Order of two Bloch levels at Γ in a tetragonal lattice with space group P4bm

A particle in the infinite continuum has H = −∇² + V, with

V = 0.1 C₁ + 0.1 C₂ − 0.2 C₃ + 0.1 C₄
C₁ = cos z
C₂ = sin z
C₃ = cos x cos y sin z
C₄ = sin 2x sin y cos z − sin x sin 2y cos z

The coordinates are the phases bᵢ·r of the cell's reciprocal basis, so ∇² = ∂x² + ∂y² + 0.75∂z², with energies in units of ħ²b₁²/2m. Reciprocal vectors G = (h, j, l) have integer entries, and |G|² = h² + j² + 0.75l².

At Bloch vector k = (0, 0, 0), sector A is even under (x, y, z) → (−x + π, y + π, z), and odd under (x + π, −y + π, z). Sector B is odd under (−x + π, y + π, z) and (−y + π, −x + π, z). Bound their lowest levels, E_A and E_B, and Δ = E_B − E_A.

Bounds are rounded outwards (lower ones down, upper ones up), and each term in a sum's upper bound is rounded up. Percentages and bounds on Δ come from the printed numbers.

Term by term V ≥ −(0.1×1 + 0.1×1 + 0.2×1 + 0.1×2) = −0.6, and subdividing the cell proves V ≥ v = −0.317.

Sector A has symmetrized waves of kinetic energy 1, 1.75, 1.75, …, of which eight are needed.

function | kinetic energy t | mean square
f₁ = sin x | 1 | 1/2
f₂ = sin x sin z | 1.75 | 1/4
f₃ = sin x cos z | 1.75 | 1/4
f₄ = cos x sin y cos z | 2.75 | 1/8
f₅ = sin 2y cos z | 4.75 | 1/4
f₆ = sin 2x cos y sin z | 5.75 | 1/8
f₇ = cos 2x sin 2y cos z | 8.75 | 1/8
f₈ = cos 3x sin y cos z | 10.75 | 1/8

C₁f₁ = f₃
C₂f₁ = f₂
C₃f₁ = (1/2) f₆
C₄f₁ = (1/2) f₄ − (1/2) f₅ + (1/2) f₇ − (1/2) f₈
Vf₁ = 0.1 f₂ + 0.1 f₃ + 0.05 f₄ − 0.05 f₅ − 0.1 f₆ + 0.05 f₇ − 0.05 f₈

So f₁ has energy θ = 1, and squared couplings (after normalization) w₂ = 0.1²/2 = 0.005, w₃ = 0.1²/2 = 0.005, w₄ = 0.05²/4 = 0.000625, w₅ = 0.05²/2 = 0.00125, w₆ = 0.1²/4 = 0.0025, w₇ = 0.05²/4 = 0.000625 and w₈ = 0.05²/4 = 0.000625. Orthogonal to f₁, H ≥ t + v ≥ 1.75 − 0.317 = 1.433. By the Schur complement, any E below 1.433 with Σ w/(t + v − E) ≤ θ − E is a lower bound. At E = 0.976 the sum is 0.01/0.457 + 0.000625/1.457 + 0.00125/3.457 + 0.0025/4.457 + 0.000625/7.457 + 0.000625/9.457 ≤ 0.0219 + 0.0005 + 0.0004 + 0.0006 + 0.0001 + 0.0001 = 0.0236, and θ − E = 0.024, so E_A ≥ 0.976. Temple's inequality, with variance Σw = 0.015625 and the second level at least 1.433, gives 1 − 0.015625/0.433 ≥ 0.963. V averages 0 in f₂, so f₁ + u f₂ has energy (1 + 0.1 u + 0.875 u²)/(1 + 0.5 u²), and u = −0.13 gives E_A ≤ 0.994.

Sector B starts at t = 1, 1.75, 1.75, …, of which five are needed.

function | t | mean square
g₁ = cos x + cos y | 1 | 1
g₂ = cos x cos z + cos y cos z | 1.75 | 1/2
g₃ = cos x sin z + cos y sin z | 1.75 | 1/2
g₄ = cos 2x cos y sin z + cos x cos 2y sin z | 5.75 | 1/4
g₅ = sin 3x sin y cos z − sin x sin 3y cos z | 10.75 | 1/4

C₁g₁ = g₂
C₂g₁ = g₃
C₃g₁ = (1/2) g₃ + (1/2) g₄
C₄g₁ = (1/2) g₅
Vg₁ = 0.1 g₂ − 0.1 g₄ + 0.05 g₅

Here θ = 1, and w₂ = 0.1²/2 = 0.005, w₄ = 0.1²/4 = 0.0025 and w₅ = 0.05²/4 = 0.000625. E must stay below 1.75 − 0.317 = 1.433. At E = 0.988 the sum is 0.005/0.445 + 0.0025/4.445 + 0.000625/9.445 ≤ 0.0113 + 0.0006 + 0.0001 = 0.0120, and θ − E = 0.012, so E_B ≥ 0.988. Temple's inequality, with variance Σw = 0.008125, gives 1 − 0.008125/0.433 ≥ 0.981. V averages 0 in g₂, so g₁ + u g₂ has energy (1 + 0.1 u + 0.875 u²)/(1 + 0.5 u²), and u = −0.13 gives E_B ≤ 0.994.

So far −0.006 ≤ Δ ≤ 0.018, which leaves the order open. Now let P project on a sector's n functions of least kinetic energy, listed above or not. Ritz's upper bound ignores the rest. Schur's lower bound keeps the couplings to them, but lowers V to −0.317 among them. Aronszajn's lowers W = V + 0.317 ≥ 0 to WP(PWP)⁻¹PW, and also bounds the second level, which Temple's inequality needs.

sector | n | Ritz (upper) | Schur | Aronszajn | Temple | (upper − best lower)/splitting | time
A | 1 | 1.000 | 0.976 | 0.978 | 0.963 | 301% | 5 ms
A | 3 | 0.9869 | 0.9853 | 0.9853 | 0.9786 | 22% | 5 ms
A | 9 | 0.9866 | 0.9854 | 0.9854 | 0.9799 | 16% | 5 ms
A | 21 | 0.98565 | 0.98549 | 0.98549 | 0.98396 | 2.2% | 8 ms
A | 49 | 0.98549813 | 0.98549745 | 0.98549745 | 0.98548754 | 0.0093% | 16 ms
A | 111 | 0.98549748 | 0.98549747 | 0.98549747 | 0.98549732 | 0.00014% | 45 ms
B | 1 | 1.000 | 0.988 | 0.988 | 0.981 | 164% | 4 ms
B | 3 | 0.99340 | 0.99275 | 0.99275 | 0.98923 | 8.9% | 4 ms
B | 8 | 0.992865 | 0.992795 | 0.992795 | 0.992010 | 0.96% | 5 ms
B | 18 | 0.99279800 | 0.99279767 | 0.99279767 | 0.99279306 | 0.0045% | 5 ms
B | 40 | 0.99279769 | 0.99279768 | 0.99279768 | 0.99279762 | 0.00014% | 9 ms

Hence 0.00730020 ≤ Δ ≤ 0.00730022, and A is lower. Among all the levels at this k (uncertified), E_A is shared by bands 5 and 6 and E_B is band 7.

First-order perturbation theory gives Δ = 0, missing the splitting. Second order gives 1 − 0.01/0.75 − 0.000625/1.75 − 0.00125/3.75 − 0.0025/4.75 − 0.000625/7.75 − 0.000625/9.75 ≈ 0.985305 for A, which is provably too low, by about 2.6% of |Δ|. For B it gives 1 − 0.005/0.75 − 0.0025/4.75 − 0.000625/9.75 ≈ 0.992743, which is provably too low, by about 0.75% of |Δ|.

Against E_A ≈ 0.9854975, at n = 9 the Ritz value, 0.9865048, is 0.0010073 too high and the Schur bound, 0.9854297, is 0.0000678 too low. The omitted part of the state has mean kinetic energy 5.6 and mean potential −0.03 (uncertified), where the bound assumes −0.317. Giving every omitted function the least of their kinetic energies, 4.75, makes the Schur bound 0.9850521, which multiplies its error by 6.6. Using the floor −0.6 instead makes the Schur bound 0.9853538, which multiplies its error by 2.1.